Five s and d bosons between the U(5) and O(6) limits: the lowest L = 2 level

In the interacting boson model of a nucleus, five bosons occupy one s and five d states. With n_d the number of d bosons, d̃_m = (−1)^m d_(−m) and T_k = [d† × d̃] coupled to rank k,
H = 20 n_d − Q·Q + n_d², Q = d†s + s†d̃,
in units of the quadrupole strength. Bound E, the lowest energy with angular momentum L = 2.

After allowing for any numerical error, bounds are rounded outwards (lower ones down, upper ones up), and gaps come from the printed numbers. In the pair matrices, diagonal elements are rounded down, and the others away from zero.

Q is a generator of O(6), and Q·Q = σ(σ + 4) − τ(τ + 3) in the labels of O(6) and O(5). So at L = 2, H = f − σ(σ + 4), with f = 20 n_d + n_d² + τ(τ + 3), and E is at least the sum of the parts' minima. This L allows τ = 1, 2, 4, 5 with n_d = τ, τ + 2, …, and f is least at n_d = 1, τ = 1. With σ ≤ 5, E ≥ 25 − 45 ≥ −20.00. The two parts both conserve τ, and together are tridiagonal in n_d, since σ(σ + 4) = 5·9 − P†P with P = d̃·d̃ − s². At τ = 1 the diagonal is (−8, 44, 120) and the off-diagonal −(√168, √72), with no eigenvalue below −11.09. Next, τ = 2 has none below 13.35, τ = 4 none below 79.00 and τ = 5 none below 120.00. So E ≥ −11.09, which is sharp up to rounding, as these matrices are all of H.

H is also a sum over 10 pairs, once one-body terms are shared among 4 partners. On the pair states (s², d²) of spin 0, (sd, d²) of spin 2 and d² of spin 4, the pair Hamiltonian, rounded so that its lowest eigenvalues can only fall, is [−2.5, −4.4722; −4.4722, 12], [1.75, 0; 0, 12] and 12, with lowest eigenvalues ≥ −3.7684, 1.75 and 12. So E ≥ 10·(−3.7684) ≥ −37.69. Fixing ⟨L·L⟩ = 6 gives −23.93.

Squares of one-body operators can't be negative, so they can be subtracted from H first, as can any multiple of L·L − 6, which vanishes in this sector. The best choice, rounded, is O₁†·O₁ + 1.264 (L·L − 6), with O₁ = −0.27 d†s + 1.46 s†d̃. The pair matrices become [−1.9239, −2.7093; −2.7093, 23.0686], [−2.2162, 0; 0, 15.4846] and −2.2114, with lowest eigenvalues ≥ −2.2143, −2.2162 and −2.2114. So E ≥ 10·(−2.2162) ≥ −22.17. Unrounded, the bound is −22.15. Reoptimized, it falls to −23.93 without the squares of rank 2, while any other one kind can be left out to these digits.

The lowest L = 2 states of the three symmetry limits, and diagonalization (25 states), give upper bounds. The relaxations' moments are uncertified.
source | bound on E | ⟨n_d⟩ | ⟨n_d²⟩ | ⟨Q·Q⟩
U(5) vibrator | ≤ −7.99 | 1.00 | 1.00 | 29.00
O(6) γ-soft rotor | ≤ 4.21 | 2.00 | 5.20 | 41.00
SU(3) rotor | ≤ 38.02 | 3.07 | 10.69 | 34.16
diagonalization | ≤ −11.08 | 1.11 | 1.43 | 34.67
with squares (40 ms) | ≥ −22.15 | 0.43 | 1.80 | 32.58
pairs and L·L (30 ms) | ≥ −23.93 | 0.49 | 2.43 | 36.10
So −11.09 ≤ E ≤ −11.08, with the lower bound from the tridiagonal matrices. Relative to the quadrupole energy 34.67, the gaps are 26% for the separate Casimirs, 37% for pairs with ⟨L·L⟩ fixed and 32% with squares. Those last two fix only the mean of L·L, and mixing 3/55 of the true L = 10 level into the L = 0 one meets that at the energy (3/55)·120.00 + (52/55)·(−29.64) ≈ −21.48, which no positivity condition could exclude.

Two lower bounds and the upper bound, for even L up to 8:
L | tridiagonal | with squares | E ≤
0 | −29.65 | −29.67 | −29.64
2 | −11.09 | −22.15 | −11.08
4 | 13.35 | −4.29 | 13.36
6 | 43.42 | 25.89 | 43.43
8 | 79.00 | 67.41 | 79.01
E(2) − E(0) lies between 18.55 and 18.57, and the ratio [E(4) − E(0)]/[E(2) − E(0)] between 2.31 and 2.32, which excludes a harmonic vibrator's 2 and a rigid rotor's 10/3.